Boundary terms in a cluster bound for the t–J–V model on the square tube at n = 1/2

Spin-½ electrons move on an infinite one-dimensional lattice with sites A, B, C and D in each cell, and the operators c are projected so that no site is doubly occupied. Each cell's bonds, with the far end's cell offset in brackets, are of two types:
  α (legs): A–A(1), B–B(1), C–C(1), D–D(1), with t = 1, V = 3, J = 1
  β (rungs): A–B, A–D, B–C, C–D, with t = 0.7, V = 2.1, J = 0.49
Each site has four bonds.

  H = Σ_bonds [−t T_ij + V n_i n_j + J(S_i·S_j − (1/4) n_i n_j)],

with T_ij = Σ_σ (c†_iσ c_jσ + h.c.), n_i = n_i↑ + n_i↓ and S_i the spin at i. There are n = 1/2 electrons per site, or 2 per cell, and e is the ground-state energy per site.

Take the cluster A0 B0 A1 B1 C1 D1 A2 B2, with sites numbered 1 to 8 in that order. Sites are named by position, so B1 is site B of cell 1. Which equalities between the means of equivalent operators raise its lower bound on e most, starting from equal weights?

Bounds are rounded outwards (lower ones down, upper ones up). Gaps and percentages come from the printed numbers.

Averaging a ground state over the lattice's symmetries keeps its energy and gives equivalent terms equal means. All sites are equivalent. So if a cluster operator h has the same total coefficient, for each type of term, as one cell of H − μ Σ n_i, then 4e − 2μ = ⟨h⟩, which is at least the lowest level λ of h over all sectors of particle number and Sᶻ. Each bound has its own best μ, and a cluster's means refer to a mixture of the lowest states of h with the right density. The cluster has the bonds α 13 24 37 48, β 12 34 36 45 56 78. Equal weights give
  h = −(T_13 + T_24 + T_37 + T_48) − (7/15)(T_12 + T_34 + T_36 + T_45 + T_56 + T_78) + (S_1·S_3 + S_2·S_4 + S_3·S_7 + S_4·S_8) + 2.75(n_1 n_3 + n_2 n_4 + n_3 n_7 + n_4 n_8) + (49/150)(S_1·S_2 + S_3·S_4 + S_3·S_6 + S_4·S_5 + S_5·S_6 + S_7·S_8) + (791/600)(n_1 n_2 + n_3 n_4 + n_3 n_6 + n_4 n_5 + n_5 n_6 + n_7 n_8) − μ[0.5(n_1 + n_2 + n_3 + n_4 + n_5 + n_6 + n_7 + n_8)],
and e ≥ −0.5061 at μ ≈ 1.94. The largest sector has 560 states. Some of the means that should agree are (uncertified)
  T_12 0.483, T_34 0.180, T_36 0.155, T_56 0.860;
  S_1·S_2 −0.126, S_3·S_4 −0.026, S_3·S_6 −0.007, S_5·S_6 −0.012;
  n_1 n_2 0.182, n_3 n_4 0.041, n_3 n_6 0.091, n_5 n_6 0.024;
  n_1 0.576, n_3 0.338, n_5 0.510.

Upper bounds come from trial states. Uncorrelated sites, filled at random, have energy 1891/1600. A Fermi sea with one fixed spin direction on each site in a doubled cell (a net spin of 0.25 per site, densities that differ by up to 0.91 on equivalent sites) gives e ≤ −0.1856. Matrix-product states of bond dimension 16, 40 and 100 give e ≤ −0.2052, −0.2117 and −0.2145. A gap is the distance from a lower bound to −0.2145, relative to the energy 1891/1600 + 0.2145 ≈ 1.3964 gained over the uncorrelated sites.

If operators F and G are equivalent in the lattice, a multiple of F − G may be added to h, and the best one forces ⟨F⟩ = ⟨G⟩. Below, operators are averaged over the permutations generated by (1 2)(3 4)(5 6)(7 8) and (1 7)(2 8). We write S_ij = ½ c†_i σ c_j + h.c. (σ being the Pauli matrices). For the five types of operator whose means disagree most, among simple ones on up to three orbitals, imposing just the most violated relation gives
  T_56 − T_36, with mean 0.705: e ≥ −0.4574;
  n_1 T_56 − n_1 T_45, with mean 0.397: e ≥ −0.4646;
  n_3 T_56 − n_3 T_45, with mean 0.248: e ≥ −0.4586;
  S_5·S_24 − S_1·S_24, with mean 0.240: e ≥ −0.4991;
  n_1 − n_3, with mean 0.238: e ≥ −0.4446.
Each step below makes such trials and keeps the best, reoptimizing all coefficients. An arrow is a translation, and ~ another symmetry.
step | F | G | their sites | ⟨F⟩, ⟨G⟩ before | both after | lower bound | its rise as a share of the starting gap
1 | n_1 | n_3 | A0 → A1 | 0.576, 0.338 | 0.498 | −0.4446 | 21%
2 | T_56 | T_34 | C1 D1 ~ A1 B1 | 0.866, 0.063 | 0.168 | −0.3871 | 20%
3 | n_5 T_12 | n_1 T_56 | C1 A0 B0 ~ A0 C1 D1 | 0.207, 0.085 | 0.121 | −0.3765 | 3.6%
4 | n_1 n_6 | n_1 n_4 | A0 D1 ~ A0 B1 | 0.428, 0.369 | 0.370 | −0.3653 | 3.8%
5 | n_3 n_6 | n_5 n_6 | A1 D1 ~ C1 D1 | 0.142, 0.039 | 0.189 | −0.3462 | 6.6%
6 | n_3 n_6 | n_1 n_2 | A1 D1 ~ A0 B0 | 0.189, 0.067 | 0.089 | −0.3079 | 13%
7 | T_36 | T_34 | A1 D1 ~ A1 B1 | 0.303, 0.205 | 0.236 | −0.3042 | 1.3%
8 | n_3 n_4 | n_1 n_2 | A1 B1 → A0 B0 | 0.113, 0.085 | 0.101 | −0.3001 | 1.4%
9 | S_1·S_26 | S_3·S_26 | A0 B0 D1 ~ A1 B0 D1 | 0.001, −0.053 | −0.033 | −0.2960 | 1.4%

At step 4 the largest mismatch, 0.070 between n_5 T_36 and n_3 T_45, would have gained 0.0036, against 0.0112 for the one kept. Steps 3, 4 and 9 bring in operators that h did not contain. Rounded to three decimals, the final certificate, at μ = 4.107, adds to h
  5.099(n_1 − n_3) + 0.709(T_56 − T_34) + 0.645(n_5 T_12 − n_1 T_56) + 2.729(n_1 n_6 − n_1 n_4) + 1.596(n_3 n_6 − n_5 n_6) + 2.177(n_3 n_6 − n_1 n_2) + 0.184(T_36 − T_34) + 1.691(n_3 n_4 − n_1 n_2) + 0.508(S_1·S_26 − S_3·S_26).
With 0, 1, 2, … electrons the lowest levels are about 0.00, −6.38, −9.01, −9.386, −9.398, −9.370, −8.97, −6.04, −0.09. The proved minimum gives e ≥ [−9.3978 + 4.107 × 2]/4 ≥ −0.2960.

Optimizing the weights of H's terms imposes 11 relations and gives −0.2975. Whole families add to that:
family | more relations | lower bound | share of that gap closed
+ S_k·S_ij | 19 | −0.2854 | 15%
+ n_k S_i·S_j | 19 | −0.2929 | 5.5%
+ n_k T_ij | 19 | −0.2929 | 5.5%
+ n_k n_i n_j | 6 | −0.2957 | 2.2%
+ n_i n_j | 1 | −0.2963 | 1.4%
+ S_i·S_j | 1 | −0.2973 | 0.2%
+ the families on up to two orbitals together | 3 | −0.2960 | 1.8%
+ the families on up to three orbitals together | 66 | −0.2746 | 28%
The single families' largest mismatches at the optimized weights are S_1·S_26 −0.017 against S_3·S_26 −0.053; n_3 S_2·S_8 −0.248 against n_5 S_2·S_8 −0.256; n_5 T_14 0.075 against n_1 T_25 0.053; n_1 n_6 n_7 0.346 against n_1 n_4 n_7 0.333; n_1 n_6 0.401 against n_1 n_4 0.387; S_1·S_6 −0.002 against S_1·S_4 −0.006.
The family T_ij, with one relation, gains next to nothing alone and has no row. The last row took 7 s from a warm start, and the nine chosen relations reach 91% of its gain over their starting point.

The gap 0.0601 of the best bound splits among the terms of H by the difference of their uncertified means:
term | coefficient per site | mean in the bound | in the best trial state | part of the gap
T_ij on α bonds | −1 | 0.41854 | 0.28209 | 0.1365
S_i·S_j on α bonds | 1 | −0.01868 | −0.00479 | 0.0139
n_i n_j on α bonds | 2.75 | 0.06045 | 0.03821 | −0.0612
T_ij on β bonds | −0.7 | 0.23832 | 0.17905 | 0.0415
S_i·S_j on β bonds | 0.49 | −0.01247 | −0.01219 | 0.0001
n_i n_j on β bonds | 1.9775 | 0.08560 | 0.04983 | −0.0707

Result: −0.2746 ≤ e ≤ −0.2145, a gap of 4.3%. The lower bound comes from adding the families on up to three orbitals together, by a separate certificate that is not shown. The best mean-field energy found, −0.1856, is too high by 0.0289 to 0.0890.